Bounds on the magnetization curve of the spin-1/2 Heisenberg antiferromagnet on the stacked triangular kagome lattice, J = (1/2, 3/4, 1, 1)

Spins 1/2 sit on the infinite stacked triangular kagome lattice (identical layers directly above each other). Its 3D cell has nine sites (A1 to A3, B1 to B6), and B5(0,−1,0) is B5 shifted by (0,−1,0) cells. Each cell's 27 bonds form four symmetry classes:
class 1, J₁ = 1/2: A1–B1, A1–B3, A1–B5(0,−1,0), A1–B6(0,−1,0), A2–B1, A2–B2, A2–B4, A2–B5, A3–B2, A3–B3, A3–B4(−1,0,0), A3–B6(−1,0,0) (in a layer, making sheets)
class 2, J₂ = 3/4: B1–B2, B1–B3, B2–B3, B4–B5, B4–B6, B5–B6 (in a layer, making triangles)
class 3, J₃ = 1: A1–A1(0,0,1), A2–A2(0,0,1), A3–A3(0,0,1) (between layers, making chains)
class 4, J₄ = 1: B1–B1(0,0,1), B2–B2(0,0,1), B3–B3(0,0,1), B4–B4(0,0,1), B5–B5(0,0,1), B6–B6(0,0,1) (between layers, making chains)
H = Σ J Sᵢ·Sⱼ − h Σ Sᶻᵢ counts each bond once, with ħ = 1. Bound the ground-state energy per site e at every h ≥ 0, and the field h* at which all spins become polarized.

Decimal bounds and ranges are rounded outwards (lower ends down, upper ends up). Gaps and the trial energy's size come from the rounded bounds.

Let c₁, c₂, c₃, c₄ be the mean of ⟨S·S⟩ over each class, and m that of ⟨Sᶻ⟩, which by site letter is m = (1/3)m(A) + (2/3)m(B). Then e = (2/3)c₁ + (1/2)c₂ + (1/3)c₃ + (2/3)c₄ − hm. A piece with total spin T has Tᶻ ≤ T, so any rising line under its levels, plotted against T, is an operator inequality in Tᶻ. Averaged over the piece's symmetry copies, it holds for these means in any state. S₁, S₂, … are a piece's spins as listed, and a sum of spins shares its letter with its quantum number.

The bond A1–B1 has levels −3/4, 1/4 at T = 0, 1, so c₁ ≥ max[−3/4, m(A) + m(B) − 3/4].
The bond B1–B2 likewise gives c₂ ≥ max[−3/4, 2m(B) − 3/4].
The bond A1–A1(0,0,1) likewise gives c₃ ≥ max[−3/4, 2m(A) − 3/4].
The bond B1–B1(0,0,1) likewise gives c₄ ≥ max[−3/4, 2m(B) − 3/4].
(a) On the triangle {A2, B1, B2}, T = S₁+S₂+S₃ gives S₁·S₂ + S₁·S₃ + S₂·S₃ = (1/2)T(T+1) − 9/8. Its lowest level for each T is −3/4, 3/4 at T = 1/2, 3/2, and Tᶻ averages to m(A) + 2m(B). So
  2c₁ + c₂ ≥ max[−3/4, (3/2)m(A) + 3m(B) − 3/2].
(b) On the 5-site piece {B1, B1(0,0,1), B1(0,0,−1), A1, B3}, K = S₄+S₅, L = S₂+S₃+K and T = S₁+L give 2S₁·L + S₄·S₅ = T(T+1) − L(L+1) + (1/2)K(K+1) − 3/2. Its lowest level for each T is −11/4, −11/4, 9/4 at T = 1/2, 3/2, 5/2, and Tᶻ averages to m(A) + 4m(B). So
  3c₁ + 2c₂ + 4c₄ ≥ max[−11/4, 5m(A) + 20m(B) − 41/4].
(c) The triangle {B1, B2, B3} has the levels of (a), and Tᶻ averages to 3m(B). So
  3c₂ ≥ max[−3/4, (9/2)m(B) − 3/2].
(d) The 5-site piece {A1, A1(0,0,1), A1(0,0,−1), B1, B3} has the levels of (b), and Tᶻ averages to 3m(A) + 2m(B). So
  4c₁ + c₂ + 4c₃ ≥ max[−11/4, 15m(A) + 10m(B) − 41/4].

Minimizing e under these, with c₁ ≤ 1/4, c₂ ≤ 1/4, c₃ ≤ 1/4, c₄ ≤ 1/4, |m(A)| ≤ 1/2 and |m(B)| ≤ 1/2, gives a broken line:
h | optimal c₁, c₂, c₃, c₄ | optimal m(A), m(B) | e ≥
0 to 2/5 | 1/8, −1/4, −3/4, −21/32 | 0, 3/64 | −35/48 − (1/32)h
2/5 to 106/175 | −7/36, −1/4, −31/72, −5/12 | 23/144, 1/6 | −73/108 − (71/432)h
106/175 to 463/140 | −29/124, −29/124, −49/124, −49/124 | 11/62, 11/62 | −497/744 − (11/62)h
463/140 to 7/2 | −7/36, −1/4, −29/108, −5/12 | 13/54, 1/6 | −403/648 − (31/162)h
7/2 to 31/8 | 0, −1/4, 1/4, −5/12 | 1/2, 1/6 | −23/72 − (5/18)h
above 31/8 | 1/4, 1/4, 1/4, 1/4 | 1/2, 1/2 | 13/24 − (1/2)h
As e is concave in h, and its slope is at least −1/2, only the corners need proof, each by a positive combination of the inequalities. For example:
  h = 0: e = (1/6)c₃ + (1/6)(3c₁ + 2c₂ + 4c₄) + (1/8)c₂ + (1/24)(4c₁ + c₂ + 4c₃) ≥ −1/8 − 11/24 − 1/32 − 11/96 = −35/48
  h = 463/140: e = (1/3)(c₃ − 2m(A)) + (58/105)(c₄ − 2m(B)) + (61/420)(4c₁ + 2c₂ − 3m(A) − 6m(B)) + (1/35)(3c₁ + 2c₂ + 4c₄) + (8/105)(2c₂ − 3m(B)) ≥ −1/4 − 29/70 − 61/140 − 11/140 − 8/105 = −527/420
  h = 31/8: e = (1/8)(−m(A)) + (1/3)(c₃ − 2m(A)) + (2/3)(c₄ − 2m(B)) + (1/6)(4c₁ + 2c₂ − 3m(A) − 6m(B)) + (1/12)(2c₂ − 3m(B)) ≥ −1/16 − 1/4 − 1/2 − 1/2 − 1/12 = −67/48

Trial states give upper bounds. In the cone state the spins have azimuth 0° at A1, 120° at A2, 240° at A3, 240° at B1, 0° at B2, 120° at B3, 0° at B4, 240° at B5, 120° at B6, advancing by 0°, 0° and 180° per cell along the axes, and one polar angle θ. So e ≤ −(19/48) sin²θ + (13/24) cos²θ − (1/2)h cos θ, which is least at cos θ = (4/15)h, up to 1.
State 1 has all spins up: c₁ = 1/4, c₂ = 1/4, c₃ = 1/4, c₄ = 1/4 and m = 1/2, so e ≤ 13/24 − (1/2)h.

The pieces are added one at a time below. Gaps are relative to 0.395, the size of the trial energy at h = 0. The last column is what the inequalities allow once e is at most the trial energy, before that is rounded.
h | e ≥ from bonds | with (a) | with (b) | with (c) | with (d) | e ≤ | gap | m over its saturated value
0 | −1.625 | −1.125 | −0.834 | −0.792 | −0.730 | −0.395 (cone) | 85% | ≤ 0.52
1 | −1.625 | −1.125 | −0.931 | −0.914 | −0.846 | −0.462 (cone) | 97% | ≤ 0.65
2 | −1.625 | −1.125 | −1.061 | −1.037 | −1.023 | −0.662 (cone) | 91% | ≤ 0.79
3 | −1.625 | −1.292 | −1.227 | −1.204 | −1.201 | −0.995 (cone) | 52% | 0.19 to 0.92

Above h = 31/8 the lower bound equals the polarized state's energy, so h* ≤ 31/8. The cone is lower than that state up to h = 15/4. Small tilts εu, with u = −2, 2, 0, 0, −3, 3, −3, 0, 3 on A1, A2, A3, B1, B2, B3, B4, B5, B6 and reversed with each step along the third axis, do better. As Σ(uᵢ − uⱼ)² is 152, 108, 32 and 144 by class, they change a cell's energy by ε²/2 times hΣSᵢuᵢ² − ΣJSᵢSⱼ(uᵢ − uⱼ)² = 22h − 333/4, which is negative for h < 333/88. So 3.784 ≤ h* ≤ 3.875.